Carrying a lower bound's operators from one geometry to the next: one C–H σ bond and one C–S σ bond of thiirene

Thiirene (C₂H₂S, SMILES C1=CS1, with its heavy atoms numbered from the left). Bond lengths in Å: C2–S 1.84; C2–H5 1.06. We keep 4 electrons in 4 atom-centred combinations of RHF/cc-pVDZ orbitals, and freeze the other 26. They are 1 = sp(C2→S), 2 = sp(S→C2), 3 = sp(C2→H5), 4 = s(H5).

Let a_p and b_p remove an up and a down electron from orbital p, and E_pq = a_p†a_q + b_p†b_q. Then H = Σ h_pq E_pq + ½ Σ (pq|rs) (E_pq E_rs − δ_qr E_ps) is defined by these rounded integrals, with h_pq = h_qp and (pq|rs) = (qp|rs) = (rs|pq). Any others are set to zero. That can drop small repulsion integrals, apart from their mean field, which we add to h. With that and the rounding, this H is only a model of the active space. Energies are in millihartree.
h11 = −1824, h22 = −1351, h33 = −1957, h44 = −1451, h12 = −290, h13 = −119, h14 = 19, h23 = −22, h24 = −29, h34 = −447
(11|11) = 710, (11|22) = 377, (11|33) = 620, (11|44) = 370, (22|22) = 542, (22|33) = 288, (22|44) = 210, (33|33) = 844, (33|44) = 519, (44|44) = 811
(12|12) = 12, (13|13) = 64, (14|14) = 7, (23|23) = 3, (34|34) = 15
(11|12) = 12, (11|13) = 29, (11|14) = 21, (11|23) = 7, (11|24) = −4, (11|34) = −17, (22|12) = 18, (22|13) = 17, (22|14) = 14, (22|23) = −13, (22|24) = −4, (22|34) = −4, (33|12) = −11, (33|13) = −4, (33|14) = 4, (33|23) = 21, (33|24) = −2, (44|12) = −2, (44|13) = −3, (44|14) = −25, (44|23) = 14, (44|24) = 2, (44|34) = 19
(12|13) = 7, (13|23) = −7, (14|34) = −3

E₀ is the lowest energy of this finite-basis H for 4 electrons with total spin 0. ⟨H⟩ is linear in the moments γ_pq = ⟨E_pq⟩ and Γ(pq|rs) = ⟨E_pq E_rs⟩ − δ_qr γ_ps, the spin-free one- and two-electron reduced density matrices (RDMs). As H is real, we can take the state to be real, with γ_pq = γ_qp and Γ(pq|rs) = Γ(rs|pq) = Γ(qp|sr). Minimizing ⟨H⟩ over all values of the moments that meet a chosen set of necessary conditions is a semidefinite program, and gives a lower bound (the variational 2-RDM method, or bootstrap).

Our operators are the excitations E_pq, the triplet excitations M_pq = √6 b_p†a_q, the singlet pairs S_pq = b_q a_p + b_p a_q, the triplet pairs T_pq = √6 a_q a_p, the hole pairs S† and T†, and c_p = √2 a_p and c†. The square roots only clear fractions. Averaging a state over all directions of its spin leaves γ and Γ unchanged, so we always do so, for trial states too. Then γ and Γ determine the averages of our operators' products. Normal ordering gives
⟨S_pq†S_rs⟩ = Γ(pr|qs) + Γ(ps|qr)
For holes, add 2δ_pq w_rs + 2δ_rs w_pq − δ_ps w_rq − δ_rq w_ps to each Γ(pq|rs), where w = δ − γ.

The N-representability conditions that we impose are:
- Sum rules, two for the number of electrons and one for the total spin: Σ γ_pp = 4, Σ_r Γ(pq|rr) = 3γ_pq and Σ_r Γ(pr|rq) = 0.
- Box bounds: 0 ≤ γ_pp ≤ 2, 0 ≤ Γ(pp|qq) ≤ 4, and any other γ is within ±1 and Γ within ±2.
- ⟨A†A⟩ ≥ 0 for each single operator A above.
- The square O†O has ⟨O†O⟩ ≥ 0 for every real combination O of the operators in a chosen basis, so that their moment matrix ⟨A†B⟩ is positive semidefinite. It has a block for each type of operator, and the constant 1 counts as type E. Complete blocks give the P (S, T), Q (S†, T†) and G (E, M) conditions.

This H is small enough to diagonalize, so we do that first. To make a trial state, we take the main kets of the exact lowest state, and optimize and round their amplitudes. This trial state, which we don't normalize, gives an upper bound. In its kets, pq creates the singlet pair a_p†b_q† + a_q†b_p†, and pp creates a_p†b_p†.
ψ = 100|12 33⟩ + 97|12 34⟩ + 94|22 33⟩ + 83|22 34⟩ + 72|11 34⟩ + 70|11 33⟩ + 65|12 44⟩ + 53|11 44⟩ + 52|22 44⟩ − 9|24 33⟩ + 5|23 44⟩ − 4|11 22⟩ − 4|14 33⟩ + 3|13 24⟩ + 3|13 44⟩ − 2|11 24⟩
Its energy is U ≈ −5470.065, and its correlation energy, counted from the determinant of its most occupied natural orbitals, is 29. The orbitals hold 0.93, 1.07, 1.18 and 0.82 electrons. By the gap we mean U minus the lower bound, and by a gain or loss a rise or fall of the lower bound. We also solve with complete blocks beforehand, and use that bound and E₀ to judge our progress and decide when to stop.

We start with these operators in the basis:
Complete blocks: S, T
The bound is then −5946.

At each step we look for single operators or small groups that would rule out the current minimizer, and shortlist them, mainly by cheap estimates that use ψ. We try each candidate by solving again, and keep the one that raises the bound most per operator. Those that we show or work through are picked afterwards: the winner, and a sample that favours large gains and violations. Choices are made before rounding, and ties or very near ties are broken arbitrarily. Gains, losses and computed bounds follow from the rounded gaps, so a very small gain or loss shows as zero. Moments, matrix entries, weights and other diagnostics are each rounded from unrounded values, so they can disagree in the last digits, or show as zero when small. Numbers are computed in floating point unless they are called proved. Proved bounds are rounded outwards, and the windows between them come from the printed numbers, as do percentages. By the minimizer we mean the optimal moments, taken near their analytic centre if they aren't unique.

In tables, O combines the new operators, and perhaps some already in the basis, so that its square has a negative average at the minimizer.

Steps 1 to 20, showing only what we keep:
step | gap | add | O | ⟨O†O⟩ | in ψ | gain
1 | 476 | M32, M42 | M32 + M42 | −5.8 | 0.12 | 326
2 | 150.0 | M11 | M32 + M42 − 0.7 M11 | −2.4 | 1.0 | 49.6
3 | 100.4 | M41 | M41 + 0.9 M32 | −1.0 | 0.18 | 27.3
4 | 73.1 | M13 | M32 − 0.9 M13 + 0.8 M42 | −4.4 | 1.7 | 10.8
5 | 62.3 | M22 | M41 − 0.9 M22 + 0.8 M32 − 0.7 M11 | −1.7 | 0.26 | 9.6
6 | 52.7 | M24 | M24 + 0.8 M13 | −0.30 | 0.074 | 8.8
7 | 43.9 | M12 | M12 − 0.7 M11 + 0.7 M32 + 0.4 M42 | −0.32 | 0.11 | 5.2
8 | 38.7 | M14 | M14 + 0.8 M24 | −0.32 | 0.11 | 5.2
9 | 33.5 | E11, E21, E34, E44 | E11 − E44 − 0.6 E34 + 0.4 E21 | −0.38 | 0.16 | 12.5
10 | 21.01 | E33, E43 | E44 + 0.8 E34 − 0.7 E33 − 0.5 E43 − 0.4 E11 | −0.12 | 0.058 | 7.41
11 | 13.60 | M34 | M24 + 0.5 M14 + 0.5 M34 + 0.4 M13 | −0.10 | 0.19 | 1.97
12 | 11.63 | E12, E22 | E22 − E33 + 0.6 E12 − 0.6 E43 | −0.12 | 0.066 | 4.28
13 | 7.35 | M33 | M34 + 0.6 M14 + 0.6 M24 − 0.6 M33 | −0.10 | 0.029 | 1.08
14 | 6.27 | M31 | M31 + 0.9 M41 − 0.8 M24 − 0.7 M13 | −0.15 | 0.11 | 1.46
15 | 4.81 | E31 | E11 − E44 − 0.95 E33 + 0.7 E22 + 0.3 E21 + 0.2 E31 | −0.010 | 0.0091 | 0.59
16 | 4.22 | M43 | M12 − 0.9 M11 + 0.9 M33 + 0.8 M43 | −0.035 | 0.010 | 0.53
17 | 3.69 | M21 | M21 − 0.5 M22 + 0.5 M33 + 0.5 M43 + 0.2 M11 | −0.019 | 0.0057 | 0.23
18 | 3.46 | E23, E24, E42 | E31 + 0.7 E42 − 0.5 E24 + 0.4 E23 | −0.011 | 0.020 | 0.73
19 | 2.731 | E13 | E24 + 0.8 E13 − 0.6 E11 + 0.6 E33 − 0.53 E22 + 0.52 E44 | −0.0027 | 0.016 | 0.260
20 | 2.471 | E14 | (no short one found with round coefficients and a sizeable violation) | – | – | 0.189

With 28 operators added, the gap is 2.282. We stop here to keep the program small. The gap misses our target of 2.147 by a factor of about 1.06, so we loosen our targets for the later geometries by that factor. We try removing each operator in turn, and drop T13 and T24, which add little. The gap is then 2.324.

The dual solution is a certificate: it writes ⟨H⟩ as the bound plus nonnegative terms, such as weighted squares. A term's slack is its value in ψ, so the slacks add up to the gap and show where the bound, or ψ, falls short. In a tight certificate, an operator's square can therefore have a large weight only if the operator nearly annihilates ψ. A certificate's split into squares isn't unique, so squares that we quote in different places can come from different splits.

The sum-of-squares certificate for the conditions that we chose, rounded to rational numbers and verified in exact arithmetic, proves E₀ ≥ −5472.389. These are some of its main squares:
weight | operator | slack
197 | E44 + 0.69 E34 − 0.44 E43 − 0.38 E22 + … | 0.17
174 | E33 − 0.79 E22 − 0.47 E34 + 0.33 E43 + … | 0.33
96 | M33 − 0.76 M34 + 0.46 M43 + 0.29 M11 + … | 0.12
95 | S12 − 0.74 S11 − 0.54 S22 − 0.21 S24 + … | 0.32
The operator E44 − 0.8 E43 takes an electron from the antibonding combination of s(H5) and sp(C2→H5), φ4 − 0.8φ3 (where φ_p is orbital p), which holds only 0.017 electrons. So its square averages to only 0.035 in ψ, against 1.1 for E44 alone.
The operator E33 − 1.2 E34 takes an electron from the antibonding combination of sp(C2→H5) and s(H5), φ3 − 1.2φ4, which holds only 0.017 electrons. So its square averages to only 0.051 in ψ, against 1.8 for E33 alone.
The operator M33 + 0.8 M43 puts an electron into the bonding combination of sp(C2→H5) and s(H5), φ3 + 0.8φ4, which already holds 1.98 electrons. So its square averages to only 0.045 in ψ, against 1.7 for M33 alone.

With the trial state, we have proved −5472.389 ≤ E₀ ≤ −5470.064, a window of 2.325, or 8.0% of ψ's correlation energy. Our earlier diagonalization gave E₀ ≈ −5470.221, so the lower bound is off by 2.168 and the upper by 0.157.

The next geometry: one C–H σ bond and one C–S σ bond of thiirene with its C2–H5 bond stretched to 1.45 Å. We number each geometry's orbitals to match the last as well as we can, by their names, integrals and mean-field density, and carry each operator over by those numbers. H now has these integrals:
h11 = −1733, h22 = −1326, h33 = −1858, h44 = −1369, h12 = −291, h13 = −132, h14 = 29, h23 = −30, h24 = −12, h34 = −232
(11|11) = 713, (11|22) = 377, (11|33) = 584, (11|44) = 308, (22|22) = 542, (22|33) = 279, (22|44) = 190, (33|33) = 767, (33|44) = 422, (44|44) = 724
(12|12) = 12, (13|13) = 58, (14|14) = 3, (23|23) = 3, (34|34) = 10
(11|12) = 12, (11|13) = 33, (11|14) = 14, (11|23) = 7, (11|24) = −5, (11|34) = −18, (22|12) = 18, (22|13) = 19, (22|14) = 11, (22|23) = −14, (22|24) = −6, (22|34) = −4, (33|12) = −9, (33|23) = 21, (33|34) = −9, (44|13) = −4, (44|14) = −13, (44|23) = 12, (44|24) = 6
(12|13) = 7, (13|23) = −6, (14|34) = −2

As before, we first diagonalize H, solve with complete blocks, and make a trial state:
ψ = 100|12 34⟩ + 91|12 33⟩ + 88|22 33⟩ + 84|22 34⟩ + 74|11 34⟩ + 62|11 33⟩ + 58|12 44⟩ + 50|11 44⟩ + 44|22 44⟩ − 22|24 33⟩ − 13|14 33⟩ + 13|23 44⟩ + 9|13 44⟩ − 4|11 22⟩ + 3|13 24⟩ − 2|11 24⟩
Its energy is U ≈ −4997.441, and its correlation energy, counted from the determinant of its most occupied natural orbitals, is 40. The orbitals hold 0.93, 1.06, 1.17 and 0.84 electrons.

With the same 42 operators, the bound is −5000.292 and the gap is 2.851. This is what removing some of them would lose, for the last H and for this one:
operator | loss before | loss now
E12 | 1.34 | 2.70
E33 | 3.20 | 9.74
E42 | 0.564 | 1.17
M11 | 0.497 | 0.83
M12 | 0.388 | 0.44
M42 | 0.144 | 0.43
S11 | 1.23 | 1.53
S14 | 0.063 | 0.112
S33 | 6.48 | 6.93
S34 | 0.412 | 0.45

If a square averages to −v at the minimizer, forcing it up to zero should raise the bound by about kv²/2, where k is its stiffness. A new operator often gains more than that, since it allows other squares too. One extra solve gives the stiffness of every square: 1/k = gᵀ(∇²Φ)⁻¹g, where g is the gradient of that average with respect to the independent moments, and Φ = −μ Σ log det is the interior-point solver's barrier, summed over the blocks and scalar inequalities, at the central path's point with μ = gap/200.

Step 1. The gap is 2.851. We try 11 candidates, and show 7.
Terms with most slack, taking at most one from each block: the square of E22 − 0.76 E33 − 0.64 E13 − 0.45 E21 + … with weight 58 has 0.7; the square of M22 + 0.94 M11 − 0.83 M21 − 0.69 M33 + … with weight 15 has 0.5; the square of S12 − 0.86 S11 − 0.48 S22 − 0.33 S33 + … with weight 52 has 0.36.
The off-diagonal moments that lower the minimizer's energy most, relative to ψ, are Γ(13|13) = −0.035 (−0.005 in ψ; coefficient 58 in ⟨H⟩, counting every term with this moment), γ13 = 0.090 (0.084 in ψ; coefficient −264 in ⟨H⟩) and Γ(13|31) = −0.550 (−0.538 in ψ; coefficient 58 in ⟨H⟩).
add | lowest eigenvector of the enlarged matrix | eigenvalue −v | eigenvector's square in ψ | k | kv²/2 | gain
E32 | 0.5 E11 − 0.5 E44 + 0.5 E31 − 0.3 E32 + … | −0.0029 | 0.0024 | 30000 | 0.13 | 0.245
E41 | 0.5 E13 + 0.4 E33 − 0.4 E11 + 0.4 E41 + … | −0.0048 | 0.0075 | 19000 | 0.22 | 0.362
M23 | 0.6 M34 + 0.4 M23 + 0.3 M13 + 0.3 M12 + … | −0.0067 | 0.013 | 2000 | 0.045 | 0.075
S11†, S33†, S34† | 0.9 S33† + 0.5 S34† + 0.09 S11† | −0.0034 | 0.0072 | 8800 | 0.051 | 0.052
S11†, S34†, S44† | 0.7 S44† + 0.7 S34† + 0.07 S11† | −0.0016 | 0.0059 | 15000 | 0.019 | 0.016
T13 | 0.9 T34 − 0.2 T14 + 0.2 T23 − 0.2 T13 + … | −0.0028 | 0.0015 | 28000 | 0.11 | 0.115
T12†, T13†, T23† | 0.9 T12† − 0.3 T23† − 0.1 T13† | −0.00074 | 0.00086 | 42000 | 0.011 | 0.013
We keep E41, which moves an electron from sp(C2→S) to s(H5). The operator E41 − 0.9 E42 takes an electron from the antibonding combination of sp(C2→S) and sp(S→C2), φ1 − 0.9φ2, which holds only 0.03 electrons. So its square averages to only 0.029 in ψ, against 0.54 for E41 alone. The new certificate has E41 in the square of E33 − 0.78 E11 − 0.76 E22 + 0.61 E44 + 0.3 E41 − 0.3 E42 + …, with weight 67, and its cross terms with E41 supply 25 of the coefficient 58 of γ14 in ⟨H⟩.

With 1 operator added, the gap is 2.489. We stop here, because the gap meets our loosened target of 2.560, though it misses the original one of 2.408. Complete blocks would leave 1.150. We try removing each operator in turn, and drop M13, S14 and S24, which add little. The gap is then 2.627.

The sum-of-squares certificate for the conditions that we chose, rounded to rational numbers and verified in exact arithmetic, proves E₀ ≥ −5000.068. These are some of its main squares:
weight | operator | slack
170 | E22 − 0.64 E33 + 0.43 E12 − 0.42 E21 + … | 0.33
140 | E44 + 0.63 E34 − 0.57 E11 − 0.42 E33 + … | 0.21
70 | E33 − 0.97 E11 − 0.52 E31 − 0.47 E34 + … | 0.23
49 | M11 − 0.65 M12 + 0.37 M22 + 0.23 M42 + … | 0.27
The operator E22 − 1.1 E21 takes an electron from the antibonding combination of sp(S→C2) and sp(C2→S), φ2 − 1.1φ1, which holds only 0.03 electrons. So its square averages to only 0.089 in ψ, against 1.5 for E22 alone.

With the trial state, we have proved −5000.068 ≤ E₀ ≤ −4997.441, a window of 2.627, or 6.6% of ψ's correlation energy. Our earlier diagonalization gave E₀ ≈ −4997.594, so the lower bound is off by 2.474 and the upper by 0.153.

The next geometry: one C–H σ bond and one C–S σ bond of thiirene with its C2–H5 bond stretched to 1.75 Å. H now has these integrals:
h11 = −1681, h22 = −1311, h33 = −1788, h44 = −1284, h12 = −290, h13 = −133, h14 = 34, h23 = −37, h24 = −1, h34 = −144
(11|11) = 712, (11|22) = 376, (11|33) = 565, (11|44) = 272, (22|22) = 542, (22|33) = 275, (22|44) = 178, (33|33) = 721, (33|44) = 363, (44|44) = 668
(12|12) = 12, (13|13) = 56, (14|14) = 2, (23|23) = 3, (34|34) = 8
(11|12) = 12, (11|13) = 37, (11|14) = 10, (11|23) = 7, (11|24) = −7, (11|34) = −17, (22|12) = 18, (22|13) = 22, (22|14) = 10, (22|23) = −15, (22|24) = −8, (22|34) = −4, (33|12) = −8, (33|23) = 20, (33|34) = −12, (44|13) = −6, (44|14) = −9, (44|23) = 11, (44|24) = 9, (44|34) = −6
(12|13) = 8, (13|23) = −6, (14|34) = −2

As before, we first diagonalize H, solve with complete blocks, and make a trial state:
ψ = 50|12 34⟩ + 43|22 34⟩ + 41|12 33⟩ + 40|22 33⟩ + 38|11 34⟩ + 27|11 33⟩ + 25|12 44⟩ + 23|11 44⟩ + 18|22 44⟩ − 17|24 33⟩ − 10|14 33⟩ + 9|23 44⟩ + 7|13 44⟩
Its energy is U ≈ −4748.248, and its correlation energy, counted from the determinant of its most occupied natural orbitals, is 50. The orbitals hold 0.91, 1.05, 1.17 and 0.87 electrons.

With the same 40 operators, the bound is −4752.13 and the gap is 3.88. This is what removing some of them would lose, for the last H and for this one:
operator | loss before | loss now
E12 | 3.05 | 4.37
E31 | 3.18 | 3.80
E42 | 0.90 | 0.87
M14 | 0.55 | 0.84
M21 | 0.61 | 0.56
M31 | 0.45 | 0.68
M42 | 0.43 | 0.88
M43 | 0.71 | 0.45

We add nothing here, because the gap meets our loosened target of 4.08, though it misses the original one of 3.84. Complete blocks would leave 1.863. We try removing each operator in turn, and drop T23, which adds little. The gap is then 3.92.

The sum-of-squares certificate for the conditions that we chose, rounded to rational numbers and verified in exact arithmetic, proves E₀ ≥ −4752.17. These are some of its main squares:
weight | operator | slack
158 | E22 − 0.59 E33 + 0.45 E12 − 0.45 E21 + … | 0.41
137 | E44 − 0.62 E11 + 0.51 E34 − 0.34 E33 + … | 0.40
62 | E33 − 0.96 E11 − 0.63 E31 − 0.44 E21 + … | 0.39
47 | M11 − 0.68 M12 + 0.32 M22 + 0.23 M42 + … | 0.32
To see why E22 and E33 go together, note that E22|12 34⟩ = E33|12 34⟩. So this ket of ψ is annihilated by E22 − E33. Its square averages to 0.66 in ψ, against 1.5 for E22 alone.

With the trial state, we have proved −4752.17 ≤ E₀ ≤ −4748.24, a window of 3.93, or 7.9% of ψ's correlation energy. Our earlier diagonalization gave E₀ ≈ −4749.07, so the lower bound is off by 3.10 and the upper by 0.83.

The next geometry: one C–H σ bond and one C–S σ bond of thiirene with its C2–H5 bond stretched to 2.10 Å. H now has these integrals:
h11 = −1629, h22 = −1297, h33 = −1737, h44 = −1192, h12 = −285, h13 = −129, h14 = 37, h23 = −57, h24 = 12, h34 = −81
(11|11) = 703, (11|22) = 373, (11|33) = 554, (11|44) = 242, (22|22) = 542, (22|33) = 274, (22|44) = 168, (33|33) = 684, (33|44) = 309, (44|44) = 615
(12|12) = 12, (13|13) = 59, (14|14) = 2, (23|23) = 4, (24|24) = 2, (34|34) = 6
(11|12) = 11, (11|13) = 44, (11|14) = 8, (11|23) = 10, (11|24) = −10, (11|34) = −16, (22|12) = 19, (22|13) = 30, (22|14) = 10, (22|23) = −14, (22|24) = −10, (22|34) = −4, (33|12) = −8, (33|23) = 20, (33|24) = −2, (33|34) = −15, (44|13) = −10, (44|14) = −6, (44|23) = 8, (44|24) = 10, (44|34) = −10
(12|13) = 10, (13|23) = −6, (13|34) = −2

As before, we first diagonalize H, solve with complete blocks, and make a trial state:
ψ = 100|12 34⟩ + 84|22 34⟩ + 73|11 34⟩ + 69|12 33⟩ + 67|22 33⟩ − 47|24 33⟩ + 46|11 33⟩ + 39|12 44⟩ + 35|11 44⟩ − 31|14 33⟩ + 28|22 44⟩ + 23|23 44⟩ + 18|13 44⟩ − 7|13 22⟩ + 7|33 44⟩ + 6|11 23⟩ + 5|11 24⟩ + 4|13 24⟩ − 4|14 22⟩
Its energy is U ≈ −4555.302, and its correlation energy, counted from the determinant of its most occupied natural orbitals, is 64. The orbitals hold 0.88, 1.03, 1.19 and 0.90 electrons.

With the same 39 operators, the bound is −4559.97 and the gap is 4.67. This is what removing some of them would lose, for the last H and for this one:
operator | loss before | loss now
E23 | 2.30 | 2.76
E33 | 22.41 | 26.1
E44 | 7.61 | 8.96
M14 | 0.82 | 1.06
M32 | 0.43 | 1.04
M43 | 0.45 | 0.36

Step 1. The gap is 4.67. We try 17 candidates, and show 6.
Slack in each block or other part of the certificate, leaving out any that rounds to zero: E 2.27, M 1.16, S 1.19, T 0.05.
Terms with most slack: the square of E22 − 0.64 E23 − 0.59 E33 − 0.58 E13 + … with weight 45 has 1.4; the square of S11 − 0.81 S12 + 0.38 S33 − 0.36 S23 + … with weight 36 has 0.7.
add | eigenvector | −v | in ψ | k | kv²/2 | gain
E32 | 0.7 E31 − 0.4 E32 + 0.3 E11 − 0.2 E22 + … | −0.013 | 0.0062 | 9200 | 0.78 | 0.80
M13, M23 | 0.5 M23 + 0.4 M13 − 0.4 M24 − 0.3 M34 + … | −0.042 | 0.028 | 240 | 0.21 | 0.78
M23 | 0.5 M34 − 0.4 M41 + 0.4 M24 − 0.2 M23 + … | −0.021 | 0.026 | 720 | 0.16 | 0.34
S14 | 0.7 S44 − 0.4 S34 + 0.3 S11 + 0.3 S14 + … | −0.014 | 0.0089 | 7500 | 0.74 | 0.56
S33†, S34† | 0.9 S33† + 0.4 S34† | −0.0088 | 0.0042 | 3300 | 0.13 | 0.15
T13, T23 | 0.8 T34 + 0.5 T12 − 0.4 T14 − 0.2 T13 + … | −0.0035 | 0.0019 | 11000 | 0.07 | 0.07
We keep E32, which moves an electron from sp(S→C2) to sp(C2→H5). Note that E31|12 34⟩ = E32|22 34⟩ and E31|13 24⟩ = −2 E32|22 34⟩. In ψ, |12 34⟩, |13 24⟩ and |22 34⟩ have amplitudes 100, 4 and 84, so they cancel in E31 − 1.1 E32. Its square averages to 0.052 in ψ, against 0.37 for E31 alone. The new certificate has E32 in the square of E22 − 0.94 E11 − 0.82 E31 + 0.42 E32 + …, with weight 39.

Step 2. The gap is 3.87. We try 14 candidates, and show 7.
(a) The minimizer has Γ(24|24) = −0.029 (0.005 in ψ; coefficient 2 in ⟨H⟩) and Γ(44|44) = 0.142 (0.147 in ψ). For A = S44, B = S34, C = S24 and D = S22,
⟨A†A⟩ = 2Γ(44|44) = 0.2845
⟨A†B⟩ = 2Γ(34|44) = 0.613, ⟨B†B⟩ = Γ(33|44) + Γ(34|43) = 1.447
⟨A†C⟩ = 2Γ(24|44) = −0.146, ⟨B†C⟩ = Γ(23|44) + Γ(24|43) = −0.073, ⟨C†C⟩ = Γ(22|44) + Γ(24|42) = 0.48
⟨A†D⟩ = 2Γ(24|24) = −0.059, ⟨B†D⟩ = 2Γ(23|24) = −0.04, ⟨C†D⟩ = 2Γ(22|24) = −0.19, ⟨D†D⟩ = 2Γ(22|22) = 0.83
So O = A − 0.4B + 0.3C + 0.1D has ⟨O†O⟩ = −0.013, against 0.0088 in ψ.
Adding S24 would give the enlarged matrix the lowest eigenvalue −0.023, whose eigenvector's square has stiffness 2800, which suggests a gain of 0.74. It gains 0.69.
(b) The minimizer has Γ(23|23) = −0.04 (0.01 in ψ; coefficient 4 in ⟨H⟩) and Γ(33|33) = 0.477 (0.485 in ψ). For A = S33†, B = S34† and C = S22†,
⟨A†A⟩ = 4 − 4γ33 + 2Γ(33|33) = 0.193
⟨A†B⟩ = −2γ34 + 2Γ(33|34) = −0.533, ⟨B†B⟩ = 2 − γ33 − γ44 + Γ(33|44) + Γ(34|43) = 1.36
⟨A†C⟩ = 2Γ(23|23) = −0.07, ⟨B†C⟩ = 2Γ(23|24) = −0.04, ⟨C†C⟩ = 4 − 4γ22 + 2Γ(22|22) = 0.71
So O = A + 0.4B + 0.1C has ⟨O†O⟩ = −0.026, against 0.013 in ψ.
Adding S22†, S33† and S34† would give eigenvalue −0.022 and stiffness 1900, so we expect 0.46. They gain 0.52.
Gains from other candidates: M13 → 0.29; M13 and M23 → 0.91; M23 → 0.48; S11†, S33† and S34† → 0.83; S33† and S44† → 0.04.
We keep S24, which takes a singlet pair from sp(S→C2) and s(H5). The new certificate has S24 in the square of S44 − 0.58 S34 + 0.34 S24 − 0.23 S23 + …, with weight 34, and its cross terms with S24 supply −5.2 of the coefficient −8 of Γ(22|34) in ⟨H⟩.

Step 3. The gap is 3.18. We try 14 candidates, and show 8.
Slack by part: E 2.06, M 0.50, S 0.60, T 0.02.
Off the diagonal, the energy is lowered most by Γ(13|13) = −0.05 (0.00 in ψ; coefficient 59 in ⟨H⟩), γ23 = 0.226 (0.220 in ψ; coefficient −114 in ⟨H⟩), Γ(13|31) = −0.515 (−0.509 in ψ; coefficient 59 in ⟨H⟩) and Γ(23|33) = 0.166 (0.174 in ψ; coefficient 40 in ⟨H⟩).
add | eigenvector | −v | in ψ | k | kv²/2 | gain
M13 | 0.6 M11 + 0.5 M22 + 0.4 M42 + 0.1 M13 + … | −0.0071 | 0.011 | 3700 | 0.09 | 0.19
M13, M23 | 0.5 M23 − 0.5 M34 + 0.4 M13 + 0.2 M33 + … | −0.037 | 0.028 | 270 | 0.18 | 0.46
M23 | 0.5 M34 + 0.5 M22 + 0.3 M42 − 0.2 M23 + … | −0.014 | 0.017 | 1300 | 0.13 | 0.29
S14 | 0.6 S11 + 0.4 S33 − 0.4 S13 + 0.3 S14 + … | −0.0023 | 0.0079 | 6400 | 0.02 | 0.03
S11†, S12†, S33†, S34† | 0.8 S33† + 0.4 S11† + 0.4 S12† + 0.3 S34† | −0.077 | 0.022 | 440 | 1.3 | 1.21
S11†, S33†, S34† | 0.9 S33† + 0.4 S34† + 0.1 S11† | −0.027 | 0.013 | 2200 | 0.80 | 0.65
S22†, S33†, S34† | 0.9 S33† + 0.4 S34† + 0.09 S22† | −0.021 | 0.011 | 1800 | 0.40 | 0.42
S33†, S44† | 0.9 S33† − 0.5 S44† | −0.0091 | 0.010 | 1600 | 0.07 | 0.06
We keep S11†, S12†, S33† and S34†. Note that S33†|12 44⟩ = −S34†|12 34⟩. These kets have amplitudes 39 and 100 in ψ, so they cancel in S33† + 0.39 S34†. Its square averages to 0.0049 in ψ, against 0.22 for S33† alone. The new certificate has S34† in the square of S33† + 0.4 S34† + 0.25 S11† + 0.18 S12†, with weight 27, and its cross terms with S34† supply −44 of the coefficient −162 of γ34 in ⟨H⟩.

With 6 operators added, the gap is 1.971. We stop here, because the gap meets our loosened target of 2.767, and it meets the original one of 2.603 too. Complete blocks would leave 1.263. We try removing each operator in turn, and drop S13, which adds little. The gap is then 2.009.

The sum-of-squares certificate for the conditions that we chose, rounded to rational numbers and verified in exact arithmetic, proves E₀ ≥ −4557.312. These are some of its main squares:
weight | operator | slack
194 | E22 + 0.48 E12 − 0.48 E21 − 0.48 E44 + … | 0.27
145 | E44 − 0.71 E11 + 0.42 E34 − 0.31 E33 + … | 0.29
71 | M22 + 0.51 M11 − 0.4 M21 + 0.22 M12 + … | 0.09
31 | M11 − 0.74 M12 + 0.48 M21 − 0.26 M34 + … | 0.12

With the trial state, we have proved −4557.312 ≤ E₀ ≤ −4555.302, a window of 2.010, or 3.1% of ψ's correlation energy. Our earlier diagonalization gave E₀ ≈ −4555.457, so the lower bound is off by 1.855 and the upper by 0.155.

Here is a summary, with the gap that each H has if we give it the final basis, or complete blocks:
C2–H5 in Å | gap at first | added | dropped | kept | gap then | with the final basis | with complete blocks
1.06 | 476 | 28 | 2 | 42 | 2.324 | 1.525 | 0.997
1.45 | 2.851 | 1 | 3 | 40 | 2.627 | 1.860 | 1.150
1.75 | 3.88 | 0 | 1 | 39 | 3.92 | 2.668 | 1.863
2.1 | 4.67 | 6 | 1 | 44 | 2.009 | 2.009 | 1.263